A two-dimensional exciton in a trap: a moment bootstrap for the energy, and which identities to add

Particles 1 and 2 move in the xy plane with masses 1 and 1 and charges −1 and 1, around a fixed centre. The distances of 1 and 2 from the centre are a and b, and from each other u. Throughout, ∇² stands for Σ∇ᵢ²/mᵢ and ∇f·∇g for Σ∇ᵢf·∇ᵢg/mᵢ, summed over the moving particles. Harmonic traps of frequencies 1 and 0.3 pull 1 and 2 towards the centre. E is the ground-state energy. In units with ħ = 1, in which the Coulomb energy of unit charges at unit distance is 1,
  H = −∇²/2 + V, with V = −1/u + a²/2 + 9b²/200.
A large variational calculation gives E ≈ −0.12965 (computed). The task is to prove a lower bound without a basis set.

The configurations are |a − b| ≤ u ≤ a + b. The cosines of the triangle's angles at 1, 2 and the centre are c₁ = (a² + u² − b²)/(2au), c₂ = (b² + u² − a²)/(2bu) and c = (a² + b² − u²)/(2ab). The lowest state is unique and has no nodes, so it is a function of a, b and u. With Δ = ∇²,
  |∇a|² = 1, |∇b|² = 1, |∇u|² = 2, ∇a·∇b = 0, ∇a·∇u = c₁, ∇b·∇u = c₂, Δa = 1/a, Δb = 1/b, Δu = 2/u.

Let ψ be the lowest state, ⟨X⟩ the mean of X with weight |ψ|², and g = ∇ ln ψ. For any function f, ⟨f(H − E)⟩ = 0, which after integrating by parts reads
  ⟨f|g|²/2 + f(V − E) − Δf/4⟩ = 0.
For any vector field Y, integrating by parts gives
  ⟨Y·g + div Y/2⟩ = 0,
where div(h∇v) = ∇h·∇v + hΔv. Here Y and ∇f must stay bounded near the charges, have no jumps, and grow at most like a power, so that no boundary term is left. The bootstrap keeps a few of these identities, forgets that they come from a wave function, and allows any probability distribution of the configuration and of g that satisfies them. The bound is the lowest energy of any allowed distribution. An identity that this distribution already satisfies can't improve it alone. One that it violates may not either, if other distributions tie with it. To prove a bound, add the identities with multipliers, so that f and Y become sums, and κ multiplies the virial theorem, ⟨|g|²/2 − V′/2⟩ = 0, where V′ is the derivative of V with respect to a dilation, which multiplies each term by its degree in length. Completing the square in g gives
  ⟨f(V − E) − κV′/2 − Δf/4 + div Y/2 − |Y|²/(2(f + κ))⟩ ≤ 0, provided that f ≥ 0 and f + κ ≥ 0.
So if the function in these brackets is nowhere negative with E₀ in place of E, then (E − E₀)⟨f⟩ ≥ 0, and E ≥ E₀. “Proved” means that this was verified rigorously for all configurations by Bernstein subdivision. Proved bounds are rounded down, and the gaps and their percentages come from the bounds and E as printed. Limits are for ε → 0⁺, and a vanishing probability can still add to a mean that is large there. The distributions are rounded, so they meet even the kept identities only to within about 3% of their terms.

Each round scans a list of 29 simple identities for single additions, taking each f with its matching Y. It also looks for groups, by adding all the identities up to some degree and, if they gain, dropping the least useful in turn. It sets aside additions that gain too little, are numerically doubtful, or would bring more than 8 new identities or 20 in all. Of the rest it keeps the one with the largest estimate of ln(old gap/new gap)/(n + 1), even if another has a better bound. Here n is the number of identities added, and the gap is to the computed E. Any other additions shown are picked afterwards, and only if their bounds are worse and don't nearly tie. The tests on the distributions also come afterwards, and play no part in the choice.

Start with (1), (2), (3) and (4):
  (1) f = 1: ⟨|g|²⟩/2 − ⟨1/u⟩ + ⟨a²⟩/2 + 9⟨b²⟩/200 − E = 0.
  (2) Y = ∇a: ⟨∇a·g⟩ + ⟨1/a⟩/2 = 0.
  (3) Y = ∇b: ⟨∇b·g⟩ + ⟨1/b⟩/2 = 0.
  (4) Y = ∇u: ⟨∇u·g⟩ + ⟨1/u⟩ = 0.
With f = 1 and Y = 0.2∇a + 0.02∇b + ∇u, E ≥ −0.89 is proved, which leaves a gap of 0.76 to the computed E.
The allowed distribution with the lowest energy is about this one (computed), which no wave function has:
  probability 1 at a = 0.43, b = 0.49, u = 0.92 (in line on opposite sides of the centre), with g = −0.2∇a − 0.02∇b − ∇u
  probability 1.1ε at a = 1 + ε, b = 1, u = ε (particles 1 and 2 together), with g = −0.2∇a − 0.02∇b − ∇u

Round 1. Some of the candidate identities, tested on this distribution with E = −0.89:
  (5) Y = u∇u: ⟨u∇u·g⟩ + 2 = 0.
    Here the left side is −2.04 + 2.00 ≈ −0.04.
  (6) Y = b∇b: ⟨b∇b·g⟩ + 1 = 0.
    Here the left side is −0.50 + 1.00 ≈ 0.50.
  (7) Y = a∇a: ⟨a∇a·g⟩ + 1 = 0.
    Here the left side is −0.52 + 1.00 ≈ 0.48.
  (8) Y = u∇b: ⟨u∇b·g⟩ + ⟨u/b⟩/2 + ⟨c₂⟩/2 = 0.
    Here the left side is −0.938 + 0.939 + 0.500 ≈ 0.501.
  (9) f = a: ⟨a|g|²⟩/2 − ⟨1/a⟩/4 − ⟨a/u⟩ + ⟨a³⟩/2 + 9⟨ab²⟩/200 − E⟨a⟩ = 0.
    Here the left side is 0.53 − 0.58 − 1.57 + 0.04 + 0.005 + 0.38 ≈ −1.20.
  (10) Y = a∇b: ⟨a∇b·g⟩ + ⟨a/b⟩/2 = 0.
    Here the left side is −0.439 + 0.439 ≈ 0.000.
  (11) Y = a∇u: ⟨a∇u·g⟩ + ⟨a/u⟩ + ⟨c₁⟩/2 = 0.
    Here the left side is −0.95 + 1.57 + 0.50 ≈ 1.12.
Adding identities to those kept so far would give (computed):
  (5), (6) and (7): E ≥ −0.34
  (7): E ≥ −0.65
  (8): E ≥ −0.87
  (6): E ≥ −0.85
  (7), (9), (10) and (11): E ≥ −0.65
Keep (5), (6) and (7). Leaving one of them out would give, for example (computed):
  (5) and (6) alone: E ≥ −0.68
  (5) and (7) alone: E ≥ −0.56
With f = 1 and Y = 0.75a∇a + (0.07 + 0.35b)∇b + (1.004 − 0.18u)∇u, E ≥ −0.35 is proved, which leaves a gap of 0.22.

Round 2. Some of the candidate identities:
  (12) f = u: ⟨u|g|²⟩/2 − ⟨1/u⟩/2 − 1 + ⟨a²u⟩/2 + 9⟨b²u⟩/200 − E⟨u⟩ = 0.
  (13) Y = u∇a: ⟨u∇a·g⟩ + ⟨u/a⟩/2 + ⟨c₁⟩/2 = 0.
Adding identities to those kept so far would give (computed):
  (8): no gain (meaning under about 1% of what is left to gain)
  (12) and (13): E ≥ −0.256
Keep (12) and (13). Leaving one of them out would give, for example (computed):
  (12) alone: E ≥ −0.312
  (13) alone: no gain
With f = 1 + 0.16u and Y = (0.77a + 0.2u)∇a + (0.008 + 0.59b)∇b + (1.085 − 0.16u)∇u, E ≥ −0.258 is proved, which leaves a gap of 0.13.
The allowed distribution with the lowest energy is about this one (computed), which no wave function has:
  probability 0.568 at a = 0.66, b = 0.59, u = 1.05 (114° apart as seen from the centre), with g = −0.615∇a − 0.305∇b − 0.785∇u
  probability 0.27 at a = 0.99, b = 0.81, u = 0.18 (in line on the same side of the centre), with g = −0.776∇a − 0.472∇b − 1.03∇u
  probability 0.15 at a = 0.92, b = 2.86, u = 1.94 (in line on the same side of the centre), with g = −0.837∇a − 1.29∇b − 0.591∇u
  probability 0.012 at a = 0.29, b = 0.41, u = 0.12 (in line on the same side of the centre), with g = −0.24∇a − 0.25∇b − 1.05∇u
  probability 1.2ε² at a = ε², b = ε + ε², u = ε (both at the centre, in line on the same side of the centre), with g = −0.008∇b − 1.09∇u

Round 3. Some of the candidate identities, tested on this distribution with E = −0.258:
  (14) Y = au∇a: ⟨au∇a·g⟩ + ⟨u⟩ + ⟨ac₁⟩/2 = 0.
    Here the left side is −0.660 + 0.937 + 0.224 ≈ 0.501.
  (15) Y = b∇u: ⟨b∇u·g⟩ + ⟨b/u⟩ + ⟨c₂⟩/2 = 0.
    Here the left side is −2.02 + 1.80 + 0.18 ≈ −0.04.
  (16) The virial theorem, from ⟨[H, G]⟩ = 0 for the generator G of dilations: ⟨|g|²⟩/2 − ⟨1/u⟩/2 − ⟨a²⟩/2 − 9⟨b²⟩/200 = 0.
    Here the left side is 1.60 − 1.11 − 0.32 − 0.07 ≈ 0.10.
  (17) f = b: ⟨b|g|²⟩/2 − ⟨1/b⟩/4 − ⟨b/u⟩ + ⟨a²b⟩/2 + 9⟨b³⟩/200 − E⟨b⟩ = 0.
    Here the left side is 1.66 − 0.34 − 1.80 + 0.36 + 0.17 + 0.25 ≈ 0.30.
  (18) Y = b∇a: ⟨b∇a·g⟩ + ⟨b/a⟩/2 = 0.
    Here the left side is −0.928 + 0.606 ≈ −0.322.
Adding identities to those kept so far would give (computed):
  (14): E ≥ −0.169
  (15): no gain
  (16): E ≥ −0.254
  (15), (17) and (18): E ≥ −0.235
Keep (14). With f = 1 + 0.25u and Y = (0.807a + 0.04u + 0.25au)∇a + 0.658b∇b + (1.129 − 0.066u)∇u, E ≥ −0.17 is proved, which leaves a gap of 0.040.

Round 4. Adding identities to those kept so far would give (computed):
  (9), (11) and (16): E ≥ −0.155
  (16): E ≥ −0.163
  (11): E ≥ −0.167
  (9), (10) and (11): E ≥ −0.163
  (18): E ≥ −0.167
Keep (9), (11) and (16). Leaving one of them out would give, for example (computed):
  (9) and (16) alone: E ≥ −0.163
  (9) and (11) alone: E ≥ −0.163
With f = 1 + 0.024a + 0.281u, Y = (0.012 + 0.84a + 0.3au)∇a + 0.684b∇b + (1.2005 + 0.03a − 0.041u)∇u and κ = 0.12, E ≥ −0.156 is proved, which leaves a gap of 0.026.

Round 5. Some of the candidate identities:
  (19) f = au: ⟨au|g|²⟩/2 − ⟨a/u⟩/2 − ⟨u/a⟩/4 − ⟨a⟩ − ⟨c₁⟩/2 + ⟨a³u⟩/2 + 9⟨ab²u⟩/200 − E⟨au⟩ = 0.
  (20) Y = au∇b: ⟨au∇b·g⟩ + ⟨au/b⟩/2 + ⟨ac₂⟩/2 = 0.
  (21) Y = a²∇a: ⟨a²∇a·g⟩ + 3⟨a⟩/2 = 0.
  (22) Y = au∇u: ⟨au∇u·g⟩ + 2⟨a⟩ + ⟨uc₁⟩/2 = 0.
  (23) f = a²: ⟨a²|g|²⟩/2 − 1 − ⟨a²/u⟩ + ⟨a⁴⟩/2 + 9⟨a²b²⟩/200 − E⟨a²⟩ = 0.
  (24) Y = a²∇b: ⟨a²∇b·g⟩ + ⟨a²/b⟩/2 = 0.
  (25) Y = a²∇u: ⟨a²∇u·g⟩ + ⟨a²/u⟩ + ⟨ac₁⟩ = 0.
Adding identities to those kept so far would give (computed):
  (10): no gain
  (21): no gain
  (18): no gain
  (19), (20) and (22): E ≥ −0.1430
  (21), (23), (24) and (25): E ≥ −0.1450
Keep (19), (20) and (22). Leaving one of them out would give, for example (computed):
  (19) and (20) alone: E ≥ −0.1439
With f = 1 + 0.2u + 0.01au, Y = (0.792a + 0.005u + 0.285au)∇a + (0.001 + 0.644b)∇b + (1.145 + 0.009a − 0.0844u − 0.01au)∇u and κ = 0.09, E ≥ −0.1433 is proved, which leaves a gap of 0.014.
One more round was tried, but did not end in a better proved bound.

With 16 identities, the gap is 1.8% of the first one.